A strict-correlation bound on the ground state of two electrons hopping on 10 sites of a triangular lattice

A finite lattice model has two spin-polarized electrons, at most one per site. Along two unit vectors at 60°, the sites are A (1,0), B (0,1), C (1,1), D (1,2), E (0,3), F (1,3), G (0,4), H (1,4), J (0,5), K (1,5):

   A
  B C
     D
    E F
     G H
      J K

The gate-screened pair energy 200(1/r − 1/√(r² + 9)) is rounded to w = 137, 58, 45, 26, 20, 13, 10, 7, 6 at squared distances r² = 1, 3, 4, 7, 9, 13, 16, 21, 25. A trap 27r² around E gives the rounded site energies v = A 189, B 108, C 81, D 27, E 0, F 27, G 27, H 81, J 108, K 189. With n_i counting the particles on site i, the Hamiltonian is Ĥ = T + Σ v_i n_i + W, where W is the total repulsion and T hops with amplitude −t = −30 along the bonds AB, AC, BC, CD, DE, DF, EF, EG, FG, FH, GH, GJ, HJ, HK, JK. E₀ is its lowest eigenvalue.

Bounds are rounded outwards (lower ones down, upper ones up). Gaps come from the printed numbers.

The pair energies are
    B   C   D   E   F   G   H   J   K
A 137 137  45  26  20  13  10   7   6
B     137  58  45  26  20  13  10   7
C         137  58  45  26  20  13  10
D             137 137  58  45  26  20
E                 137 137  58  45  26
F                     137 137  58  45
G                         137 137  58
H                             137 137
J                                 137

Upper bounds. Without hopping, the best configuration (list of occupied sites) is DG, with repulsion 58 and site energy 54, so E₀ ≤ 112. A trial vector from diagonalizing 45 states gives E₀ ≤ 2.92, with ⟨n⟩ = A 0.04, B 0.11, C 0.34, D 0.38, E 0.21, F 0.19, G 0.40, H 0.19, J 0.12, K 0.02. Gaps are relative to the 109.08 that hopping gains.

Lower bounds. For any potential u, Ĥ = (T + Σ (v_i + u_i) n_i) + (W − Σ u_i n_i). The first part describes free fermions, and is at least the sum of its lowest filled levels, which are rounded down here. The second is classical, and is at least its minimum over the 45 configurations.
1. Take u = 0. The filled levels sum to −68.60 + 1.72 = −66.88. The classical minimum is 6, at AK. So E₀ ≥ −60.88 (gap 58%).
2. Take u = −v, which leaves bare hopping. The filled levels sum to −101.39 − 66.99 = −168.38. The classical minimum is 58 + 54 = 112, at DG. So E₀ ≥ −56.38 (gap 54%).
3. Take the mean field of the trial occupations, Σ_{j≠i} w_ij ⟨n_j⟩, rounded and shifted: u = (4, 8, 17, 53, 84, 96, 40, 46, 28, 0). The filled levels sum to −3.16 + 42.16 = 39.00. The classical minimum is 20 − 100 = −80, at AF. So E₀ ≥ −41.00 (gap 40%).
4. Maximize over u, which is Kohn–Sham theory with the strictly correlated functional, and round: u = (0, 6, 25, 57, 76, 70, 51, 32, 19, 0). The filled levels sum to −7.72 + 44.68 = 36.96. The classical minimum is 26 − 76 = −50, at AE (tied with 9 others). So E₀ ≥ −13.04 (gap 15%).

Before u is rounded, mixtures of the free ground states and of the classical minima share one density, A 0.02, B 0.07, C 0.23, D 0.41, E 0.27, F 0.23, G 0.39, H 0.21, J 0.13, K 0.02 (uncertified; rounding makes them total 1.98). The determinant of the filled levels is itself a trial state, with energy at most 8.4. The gap of 15.96 has two sources: the trial vector lies 3.93 above step 4's sum of levels and 12.03 above its classical minimum. Eight of the vector's likeliest configurations are
configuration | repulsion W | Σu | W − Σu above its minimum | probability
DG | 58 | 108 | 0 | 0.169
CG | 26 | 76 | 0 | 0.134
DH | 45 | 89 | 6 | 0.080
CF | 45 | 95 | 0 | 0.074
CE | 58 | 101 | 7 | 0.060
DJ | 26 | 76 | 0 | 0.052
CH | 20 | 57 | 13 | 0.047
BG | 20 | 57 | 13 | 0.038

Changing the hopping, with u optimized anew and each gap relative to that hopping's gain:
t | E₀ ≥, with u = 0 | E₀ ≥, best u | E₀ ≤ | gap
3 | 28.4 | 108.24 | 110.55 | 159%
8 | 19.3 | 91.15 | 100.98 | 89%
30 | −60.9 | −13.04 | 2.92 | 15%
80 | −313.2 | −281.57 | −265.42 | 4.3%
300 | −1527.8 | −1506.71 | −1491.88 | 0.92%